Magnetization steps of spins 1 on an open chain of 11

All 11 sites have spin s = 1. H = Σ J Sᵢ·Sⱼ over 10 bonds:
J = 1 on 1–2, 2–3, 3–4, 4–5, 5–6, 6–7, 7–8, 8–9, 9–10, 10–11
Bound the lowest energy E(S) of each total spin. With M the total Sᶻ, which M are provably the ground state's in H − hM?

Bounds on E(S) are rounded outwards (lower ones down, upper ones up), and the largest ε is rounded up. Gaps, steps and percentages come from the printed numbers.

The polarized state has E(11) = 10×1 = 10. A magnon Σ uᵢS⁻ᵢ lowers this by ε if εuᵢ = Σⱼ J sⱼ(uᵢ − uⱼ). Here Σⱼ J sⱼ is 1 on {1,11} and 2 on {2…10}, which leads to ε(ε⁵ − 9ε⁴ + 28ε³ − 35ε² + 15ε − 1)(ε⁵ − 11ε⁴ + 44ε³ − 77ε² + 55ε − 11) = 0. The largest ε is just under 3.919. With each spin split into 2s spins 1/2, magnons are bosons whose hard cores and SᶻSᶻ repulsion (J > 0) only raise the energy, so E(11 − k) ≥ 10 − 3.919k, and ε is the saturation field.

For S = 4, split H − (12/7)M into solvable pieces, whose minima add up to a lower bound. S(A) sums the spins on the sites A, and a ⊗ b → c gives the sizes of two spins and of their sum. M′ is a piece's own M:
  (3/7) S₁·S₂ − (4/7)M′ is least at 1 ⊗ 1 → 1: (3/7)×(−1) − (4/7)×1 = −1; likewise S₁₀·S₁₁
  (4/7) S₃·S₄ − (4/7)M′ is least at 1 ⊗ 1 → 0: (4/7)×(−2) − (4/7)×0 = −8/7; likewise S₈·S₉
  (6/7) S₄·S₅ − (6/7)M′ is least at 1 ⊗ 1 → 0: (6/7)×(−2) − (6/7)×0 = −12/7; likewise S₇·S₈
  (4/7) S₅·S₆ − (4/7)M′ is least at 1 ⊗ 1 → 0: (4/7)×(−2) − (4/7)×0 = −8/7; likewise S₆·S₇
  (4/7) S₂·S(1,3) − (8/7)M′ is least at 1 ⊗ 2 → 1: (4/7)×(−3) − (8/7)×1 = −20/7; likewise S₁₀·S(9,11)
  (3/7) S₃·S(2,4) is least at 1 ⊗ 2 → 1: (3/7)×(−3) = −9/7; likewise S₉·S(8,10)
  (1/7) S₅·S(4,6) − (2/7)M′ is least at 1 ⊗ 2 → 1: (1/7)×(−3) − (2/7)×1 = −5/7; likewise S₇·S(6,8)
  (2/7) S₆·S(5,7) is least at 1 ⊗ 2 → 1: (2/7)×(−3) = −6/7
Bonds in several pieces get their full J: 4/7 + 3/7 = 1 on 1–2, 2–3, 3–4; 6/7 + 1/7 = 1 on 4–5; 4/7 + 2/7 + 1/7 = 1 on 5–6 (and bonds equivalent by symmetry). The pieces' fields total 8/7 + 4/7 = 12/7 on 1, 2, 3, 9, 10, 11; 6/7 + 4/7 + 2/7 = 12/7 on 4, 5, 7, 8; 2×4/7 + 2×2/7 = 12/7 on 6. The sum is −2×1 − 2×8/7 − 2×12/7 − 2×8/7 − 2×20/7 − 2×9/7 − 2×5/7 − 6/7 = −144/7, so at M = S, E(S) ≥ −144/7 + (12/7)S.

A moment bound minimizes ⟨H⟩ requiring only ⟨O†O⟩ ≥ 0 for spin polynomials O of a given degree (at degree 3, scalars and vectors on connected sites), and that S² acts as S(S+1) in the moments used. From degree 2 it also uses two facts about a sector's lowest state: ⟨[H, Sᵢ·Sⱼ×Sₖ]⟩ = 0, and ⟨[O, [H, O]]⟩ ≥ 0 for O = Σ c Sᵢ·Sⱼ. At S = 4 the sizes are 30 (<0.1 s), 820 (0.7 s) and 1291 (2 s) moments. Certified bounds on E(S), with the pieces retuned for each S:
S | multiplets | magnons ≥ | pieces ≥ | degree 1 ≥ | degree 2 ≥ | degree 3 ≥ | trial ≤
10 | 10 | 6.081 | 6.000 | −2.667 | 5.813 | 6.069 | 6.082
9 | 55 | 2.162 | 2.000 | −5.989 | 2.048 | 2.334 | 2.396
8 | 209 | −1.757 | −2.000 | −8.952 | −1.324 | −1.052 | −0.942
7 | 605 | −5.676 | −6.000 | −11.562 | −4.317 | −4.051 | −3.899
6 | 1397 | −9.595 | −9.250 | −13.822 | −6.939 | −6.677 | −6.498
5 | 2640 | −13.514 | −11.715 | −15.735 | −9.196 | −8.940 | −8.760
4 | 4125 | −17.433 | −13.715 | −17.302 | −11.088 | −10.861 | −10.687
3 | 5313 | −21.352 | −15.000 | −18.528 | −12.603 | −12.425 | −12.256
2 | 5500 | −25.271 | −15.000 | −19.422 | −13.700 | −13.583 | −13.431
1 | 4213 | −29.190 | −15.000 | −20.001 | −14.338 | −14.261 | −14.230
0 | 1585 | −33.109 | −15.000 | −19.358 | −14.206 | −14.131 | −14.088

Relative to the spectrum's width, about 10 + 14.23 = 24.23, the worst gaps to the trial energies are 79% for magnons (at S = 0), 12% for pieces (at S = 4), 36% for degree 1 (at S = 10), 1.8% for degree 2 (at S = 6) and 0.74% for degree 3 (at S = 5).

M = S is lowest wherever its trial energy − hS is below the lower bound − hS′ of every other spin S′. That proves these steps below saturation:
  M = 1 between h = 0 and −13.583 + 14.23 = 0.647
  M = 2 between h = −13.431 + 14.261 = 0.83 and −12.425 + 13.431 = 1.006
  M = 3 between h = −12.256 + 13.583 = 1.327 and −10.861 + 12.256 = 1.395
  M = 4 between h = −10.687 + 12.425 = 1.738 and −8.94 + 10.687 = 1.747
  M = 6 between h = −6.498 + 8.94 = 2.442 and −4.051 + 6.498 = 2.447
  M = 7 between h = −3.899 + 6.677 = 2.778 and −1.052 + 3.899 = 2.847
  M = 8 between h = −0.942 + 4.051 = 3.109 and 2.334 + 0.942 = 3.276
  M = 9 between h = 2.396 + 1.052 = 3.448 and 6.081 − 2.396 = 3.685
  M = 10 between h = 6.082 − 2.334 = 3.748 and 10 − 6.082 = 3.918
The widest of these, at 1/11 of the full M, spans 17% of the saturation field. With the upper and lower bounds swapped, the same test shows that S = 0 is never lowest at any h ≥ 0. The table leaves M = 5 undecided. The graph is bipartite, so Lieb–Mattis gives S = 1 at h = 0 without any numerics.